16 bosons with Coulomb and linear forces in 3D

In the 3D continuum (ħ = 1), 16 bosons have H = Σ pᵢ²/2 + Σ (−1/rᵢⱼ + 2rᵢⱼ), with 120 pairs. Bound the lowest energy E at zero total momentum.

Final and intermediate bounds are rounded outwards (lower ones down, upper ones up), with their coefficients rounded in the safe direction. Gaps come from the printed numbers.

1. Hall and Post's identity. At zero total momentum Σ pᵢ² = Σ (pᵢ − pⱼ)²/16, so H is 1/8 of a sum over pairs of h = −∇² − 8/r + 16r.

2. A Coulomb envelope. Positive powers of r are convex in 1/r, so they lie above their tangents, and −∇² − g/r ≥ −g²/(2ℓ + 2)² at angular momentum ℓ.
Touching at r = 0.2, h ≥ −∇² + 6.4 − 8.64/r ≥ 6.4 − 8.64²/4 ≥ −12.27.
So E ≥ 15(−12.27) ≥ −184.1.

3. Local energies. If φu > 0 and Q = r(h − ε)(φu)/φ ≥ 0, then h ≥ ε at that angular momentum, by Barta's inequality. The polynomial u is the series solution of Q = 0, cut off and rounded down.
ε = −11.0, φ = exp(−5.5r): Q = −ru″ − (2 − 11r)u′ + (3 − 19.25r + 16r²)u.
Then u = 1 + 1.5r gives Q ≥ 1.75r − 12.9r² + 24r³ ≥ 0, as 12.9² ≤ 4·1.75·24.
ε = −10.69, φ = exp(−6.4r): Q = −ru″ − (2 − 12.8r)u′ + (4.8 − 30.27r + 16r²)u.
Then u = 1 + 2.4r + 1.99r² gives Q ≥ 0.03r + 3.848r² − 21.84r³ + 31.84r⁴ ≥ 0, as 21.84² ≤ 4·3.848·31.84.
ε = −10.57, φ = exp(−7.1r): Q = −ru″ − (2 − 14.2r)u′ + (6.2 − 39.84r + 16r²)u.
Then u = 1 + 3.1r + 3.9r² + 2.286r³ gives Q ≥ 0.004r² + 5.7808r³ − 28.675r⁴ + 36.576r⁵ ≥ 0, as 28.675² ≤ 4·5.7808·36.576.
The first polynomial gives E ≥ 15(−11.0) = −165, and the last E ≥ 15(−10.57) ≥ −158.6.

4. A trial state. With all 16 in exp(−r²/2), the relative motion has the oscillator energy 45/2, half of it kinetic, and Σ⟨1/rᵢⱼ⟩ = 120·√(2/π) ≥ 95.746 and Σ⟨rᵢⱼ⟩ = 120·2√(2/π) ≤ 191.50.

5. The upper bound. Stretching that state by t gives ⟨H⟩ ≤ 45/(4t²) − 95.746/t + 383t. At t = 0.2, E ≤ −120.8.

Result: −158.6 ≤ E ≤ −120.8. Relative to the trial state's kinetic energy, (45/4)/0.2² ≈ 281, the gaps are 22.5% (Coulomb envelope), 15.7% (first polynomial) and 13.5% (last polynomial). The pair's numerical solution, which guided each ε, would give −157.7 (uncertified).

Second case. 16 bosons have H = Σ pᵢ²/2 + Σ (−1/rᵢⱼ + 5rᵢⱼ), with 120 pairs.

1. Hall and Post's identity. At zero total momentum Σ pᵢ² = Σ (pᵢ − pⱼ)²/16, so H is 1/8 of a sum over pairs of h = −∇² − 8/r + 40r.

2. A Coulomb envelope.
Touching at r = 0.2, h ≥ −∇² + 16 − 9.6/r ≥ 16 − 9.6²/4 = −7.04.
So E ≥ 15(−7.04) = −105.6.

3. Local energies.
ε = −4.7, φ = exp(−6.3r): Q = −ru″ − (2 − 12.6r)u′ + (4.6 − 34.99r + 40r²)u.
Then u = 1 + 2.3r gives Q ≥ 4.57r − 40.5r² + 92r³ ≥ 0, as 40.5² ≤ 4·4.57·92.
ε = −3.8, φ = exp(−7.7r): Q = −ru″ − (2 − 15.4r)u′ + (7.4 − 55.49r + 40r²)u.
Then u = 1 + 3.7r + 4.81r² gives Q ≥ 0.01r + 18.42r² − 119.0r³ + 192.4r⁴ ≥ 0, as 119.0² ≤ 4·18.42·192.4.
ε = −3.53, φ = exp(−8.7r): Q = −ru″ − (2 − 17.4r)u′ + (9.4 − 72.16r + 40r²)u.
Then u = 1 + 4.7r + 8.966r² + 8.095r³ gives Q ≥ 0.004r + 0.0052r² + 39.665r³ − 225.50r⁴ + 323.8r⁵ ≥ 0, as 225.50² ≤ 4·39.665·323.8.
The first polynomial gives E ≥ 15(−4.7) = −70.5, and the last E ≥ 15(−3.53) ≥ −53.0.

4. A trial state. As in the last case.

5. The upper bound. Stretching that state by t gives ⟨H⟩ ≤ 45/(4t²) − 95.746/t + 957.5t. At t = 0.18, E ≤ −12.3.

Result: −53.0 ≤ E ≤ −12.3. Relative to the trial state's kinetic energy, (45/4)/0.18² ≈ 347, the gaps are 26.9% (Coulomb envelope), 16.8% (first polynomial) and 11.7% (last polynomial). The pair's numerical solution would give −50.3 (uncertified).

Third case. 16 bosons have H = Σ pᵢ²/2 + Σ (−1/rᵢⱼ + 12rᵢⱼ), with 120 pairs.

1. Hall and Post's identity. At zero total momentum Σ pᵢ² = Σ (pᵢ − pⱼ)²/16, so H is 1/8 of a sum over pairs of h = −∇² − 8/r + 96r.

2. A Coulomb envelope.
Touching at r = 0.18, h ≥ −∇² + 34.56 − 11.1104/r ≥ 34.56 − 11.1104²/4 ≥ 3.69.
So E ≥ 15·3.69 ≥ 55.3.

3. Local energies.
ε = 7, φ = exp(−8r): Q = −ru″ − (2 − 16r)u′ + (8 − 71r + 96r²)u.
Then u = 1 + 4r gives Q ≥ 25r − 188r² + 384r³ ≥ 0, as 188² ≤ 4·25·384.
ε = 9.6, φ = exp(−9.1r): Q = −ru″ − (2 − 18.2r)u′ + (10.2 − 92.41r + 96r²)u.
Then u = 1 + 5.1r + 8.7r² gives Q ≥ 0.23r + 30.1r² − 315r³ + 835r⁴ ≥ 0, as 315² ≤ 4·30.1·835.
ε = 10.4, φ = exp(−11r): Q = −ru″ − (2 − 22r)u′ + (14 − 131.4r + 96r²)u.
Then u = 1 + 7r + 20.1r² + 28.5r³ gives Q ≥ 310.8r³ − 1816r⁴ + 2736r⁵ ≥ 0, as 1816² ≤ 4·310.8·2736.
ε = 10.88, φ = exp(−12r): Q = −ru″ − (2 − 24r)u′ + (16 − 154.88r + 96r²)u.
Then u = 1 + 8r + 27.52r² + 51.52r³ + 51.97r⁴ gives Q ≥ 0.0624r³ + 483.14r⁴ − 3103.2r⁵ + 4989.1r⁶ ≥ 0, as 3103.2² ≤ 4·483.14·4989.1.
The first polynomial gives E ≥ 15·7 = 105, and the last E ≥ 15·10.88 = 163.2.

4. A trial state. As in the last case.

5. The upper bound. Stretching that state by t gives ⟨H⟩ ≤ 45/(4t²) − 95.746/t + 2298t. At t = 0.15, E ≤ 206.4.

Result: 163.2 ≤ E ≤ 206.4. Relative to the trial state's kinetic energy, (45/4)/0.15² = 500, the gaps are 30.2% (Coulomb envelope), 20.3% (first polynomial) and 8.6% (last polynomial). The pair's numerical solution would give 166.1 (uncertified).